Sharing out the kinetic energy in LiH₈¹⁰⁺ as a centred square prism

Nucleus 1 (charge 3) is at (0,0,0); nuclei 2–5 (charge 1) are at height z = 1.2, 1.4 from the z axis, at azimuths 0°, 90°, 180° and 270°; nuclei 6–9 (charge 1) are at height z = −1.2, 1.4 from the z axis, at azimuths 0°, 90°, 180° and 270°. They are held fixed. An electron in ℝ³, at distances r₁, …, r₉ from them, has H = −½Δ − 3/r₁ − 1/r₂ − … − 1/r₉ in atomic units. How well do fragments of fewer than 9 nuclei bound its ground energy E from below?

Bounds are rounded outwards (lower ones down, upper ones up). Gaps, and the percentages of them closed, come from the printed bounds.

The point group D₄h makes the sites within {2–9} equivalent. The distances are
site | to 1 | to 2–9
1 | – | 1.84 (×8)
2 | 1.84 | 1.98 (×2), 2.4, 2.8, 3.11 (×2), 3.69

If H is an average of Hamiltonians with charges on fewer sites, E is at least the average of their ground energies, since H's ground state is a trial state for each of these fragments. If each fragment's weight is shared among its images under D₄h, it's enough to match the total charges 3 on {1} and 8 on {2–9}. Single atoms do best with charge 11 each and the weights 3/11 and 8/11, which gives E ≥ −60.5. For more sites, a search with linear programs picks weights, and charges in steps of 0.5. Beyond pairs it skips some sets of sites, favouring the most spread out. Pairs are certified in spheroidal coordinates, larger fragments by Birman–Schwinger.

With nearest-neighbour pairs:
−½Δ − 3/r₁ − 8/r₂ (sites 1.84 apart) ≥ −33.63, weight 1
Its images average to H, so E ≥ −33.63.

With all pairs:
−½Δ − 5.5/r₁ − 5.5/r₂ (sites 1.84 apart) ≥ −18.13, weight 6/11
−½Δ − 5.5/r₂ − 5.5/r₈ (sites 3.69 apart) ≥ −16.62, weight 5/11
The charges add up: (6/11)(5.5) = 3 on {1}; (6/11)(5.5) + (5/11)(11) = 8 on {2–9}. So E ≥ −(6/11)(18.13) − (5/11)(16.62) ≥ −17.45.

With triples:
−½Δ − 3.5/r₁ − 3.5/r₂ − 3.5/r₈ (sites 1.84, 1.84, 3.69 apart) ≥ −9.98, weight 10/21
−½Δ − 4/r₁ − 4/r₂ − 4/r₈ ≥ −12.42, weight 1/3
−½Δ − 3.5/r₂ − 3.5/r₄ − 3.5/r₇ (sites 2.8, 3.11, 3.11 apart) ≥ −8.63, weight 4/21
The charges add up: (10/21)(3.5) + (1/3)(4) = 3 on {1}; (10/21)(7) + (1/3)(8) + (4/21)(10.5) = 8 on {2–9}. So E ≥ −(10/21)(9.98) − (1/3)(12.42) − (4/21)(8.63) ≥ −10.54.

With quadruples:
−½Δ − 3/r₁ − 2.5/r₂ − 2.5/r₃ − 3/r₈ (sites 1.84, 1.84, 1.84, 1.98, 3.69, 3.11 apart) ≥ −8.95, weight 1
Its images average to H, so E ≥ −8.95.

All 9 nuclei together, with 17 Sturmian shells each, give −8.869 ≤ E ≤ −8.795 in 3.5 s. Gaps are measured from −8.795.
fragments | site sets tried | lower | gap/(−E) | previous gap closed | added time
atoms | 2 | −60.5 | 588% | – | –
nearest-neighbour pairs | 1 | −33.63 | 282% | 52% | 0.4 s
all pairs | 6 | −17.45 | 98% | 65% | 0.5 s
triples | 7 | −10.54 | 20% | 80% | 18 s
quadruples | 7 | −8.95 | 1.8% | 91% | 16 s
About 52% of the last gap is slack in the fragments' own floors, judging by uncertified energies.

By weight, the chosen pairs are 2.68 apart, against 2.53 over all 36 pairs. Searching again without one pair and its equivalents takes −17.45 to −25.59 for {1,2} and −17.58 for {2,8}. The pair bound lets each fragment choose its own state, with these uncertified moments:
state | ⟨−½Δ⟩ | ⟨1/r⟩ at 1 | ⟨1/r⟩ at 2–9
{1,2}, charges 5.5, 5.5 | 15.0 | 3.01 | 3.01
{2,8}, charges 5.5, 5.5 | 15.1 | – | 2.89
all 9 | 4.5 | 3.00 | 0.542
On average they pay 15.0 of kinetic energy for 32.5 of attraction, where the real state pays 4.5 for 13.3.

The nuclei repel by at least 23.80, so the −17.45 from all pairs, unlike the atoms' bound, puts this geometry above −4.5, the energy of Li²⁺ and 8 distant bare nuclei.